A moment bootstrap for the spinless t–V model on the Shastry–Sutherland lattice at n = 1/2

Spinless fermions move on an infinite two-dimensional lattice with sites A, B, C and D in each cell. Each cell's bonds, with the far end's cell offset in brackets, are of two types:
  α (sides): A–B, A–C, B–D, C–D, B–A(1,0), D–C(1,0), C–A(0,1), D–B(0,1), with t = 1
  β (dimers): A–D, B–C(1,−1), with t = 1.4
Each site has five bonds.

  H = Σ_bonds [−t T_ij + V q_i q_j],

with T_ij = c†_i c_j + h.c. and q_i = n_i − ½. Here V = −0.5. There are n = 1/2 fermions per site, or 2 per cell, and e is the ground-state energy per site. Which families of operators raise the lower bound on e most?

Bounds on e are rounded outwards (lower ones down, upper ones up), and a tiny safety margin can shift even round values. Gaps and percentages come from the rounded bounds.

For any operators O_a, the matrix ⟨O_a† O_b⟩ is positive semidefinite. The expectation values (moments) of a ground state averaged over the symmetries of H obey this. So the least energy of all symmetric moments that do, and that have the given density, is a lower bound, which a sum of squares certifies. Sites are named by position, so B10 is site B of cell (1,0). The equation of motion
  [c(A11), H] = −[c(B01) + c(C10) + c(B11) + c(C11)] − 1.4 c(D11) − 0.5 [q(B01) + q(C10) + q(B11) + q(C11) + q(D11)] c(A11)
suggests which O to try.

Positive density matrices on single bonds, kept throughout, give e ≥ −2.3876. At that optimum the amplitudes g = ⟨c†_i c_j⟩ around a site have Σg² = 5 × 0.500² ≈ 1.250, above Pauli's limit ⟨n⟩(1 − ⟨n⟩) = 0.500 × 0.500 ≈ 0.250. Operators are taken from windows: those of radius 0 to 2, counted in bonds, around the sites A00 B00 D00 hold 3, 11 and 24 sites. Taking as O every c_i and c†_i in the largest window gives −1.1432. With windows of radius 0, 1 and 2 this bound is −1.3767, −1.1644 and −1.1432.

Upper bounds come from trial states. Uncorrelated sites, filled at random, have energy 0. A Hartree–Fock state with about equal densities on all sites gives e ≤ −1.0016. Separate strips holding 9/10 of the bonds, in matrix-product states of bond dimension 50, give e ≤ −0.9543. A gap is the distance from a lower bound to −1.0016, relative to the energy 1.0016 gained over the uncorrelated sites.

Each round now tries every remaining family and keeps the best. One-site operators fill the window of radius 2, and the others that of radius 1, which has 18 bonds. Here a pair i, j is a bond; a triple i, j, k is any three connected sites; l is two bonds from i. Adjoints are included. The 6-site ρ is the density matrix of the sites A00 B00 C00 D00 B01 C10. A ground state also has ⟨[H, O]⟩ = 0, which is tried for number-conserving O of low degree whose equation needs no new moments. Trials above a size limit were skipped. Each entry is the rise of the rounded lower bound, in percent of the distance 0.1416 from −1.1432 to the upper bound, and 0 stands for anything under 0.05.
family | new moments at first | round 1 | round 2 | round 3
{n_i, c†_i c_j} | 146 | 51.1 | 0.2 | 0
c_i c_j | 36 | 0 | 0 | 0
q_i c_j | 228 | 73.2 | kept | kept
c†_i c_j c_k | 1365 | 61.5 | not tried | not tried
c_i c_j c_k | 304 | 0 | 0 | 0
c†_i c_l | 155 | 0 | 0 | 0
q_i c_l | 458 | 0 | 4.3 | kept
6-site ρ | 243 | 56.4 | 2.5 | 0.5
⟨[H, O]⟩ = 0 | 0 | no equations | 0.1 | 0.1
Once q_i c_j is in, the gain from q_i c_l grows from 0% to 4.3%. Most of what 6-site ρ offered in round 1 is also supplied by q_i c_j. Most of what {n_i, c†_i c_j} offered in round 1 is also supplied by q_i c_j.

In the ladder each row adds to those above it. The last columns are some uncertified means at one optimum. Sums and limits use their unrounded values.
added | moments | largest matrix | seconds for this solve alone | lower bound | gap | T_ij on α | q_i q_j on α | T_ij on β | q_i q_j on β | Σg² | Pauli's limit
bonds only | 5 | 2 | <0.1 | −2.3876 | 138% | 1.000 | −0.250 | 1.000 | −0.250 | 1.250 | 0.250
c_i | 31 | 24 | <0.1 | −1.1432 | 14% | 0.318 | 0.091 | 0.614 | −0.057 | 0.196 | 0.250
q_i c_j | 259 | 60 | 0.2 | −1.0396 | 3.8% | 0.338 | −0.002 | 0.545 | −0.063 | 0.188 | 0.250
q_i c_l | 874 | 108 | 1 | −1.0335 | 3.2% | 0.337 | −0.009 | 0.548 | −0.066 | 0.189 | 0.250
6-site ρ | 1029 | 108 | 2 | −1.0328 | 3.1% | 0.338 | −0.010 | 0.548 | −0.066 | 0.189 | 0.250

From the bound −1.0328 after round 3, leaving out c_i costs 0.0331; q_i c_j costs 0.0215; q_i c_l costs 0.0033; 6-site ρ costs 0.0007.

The gap 0.0312 of the best bound splits among the terms of H by the difference of their uncertified means:
term | coefficient per site | mean in the bound | in the best trial state | part of the gap
T_ij on α bonds | −2 | 0.33793 | 0.32134 | 0.0332
q_i q_j on α bonds | −1 | −0.01005 | −0.02581 | 0.0158
T_ij on β bonds | −0.7 | 0.54780 | 0.57975 | −0.0224
q_i q_j on β bonds | −0.25 | −0.06593 | −0.08403 | 0.0045
These approximate parts add up to 0.0311.

Result: −1.0328 ≤ e ≤ −1.0016, a gap of 3.1%.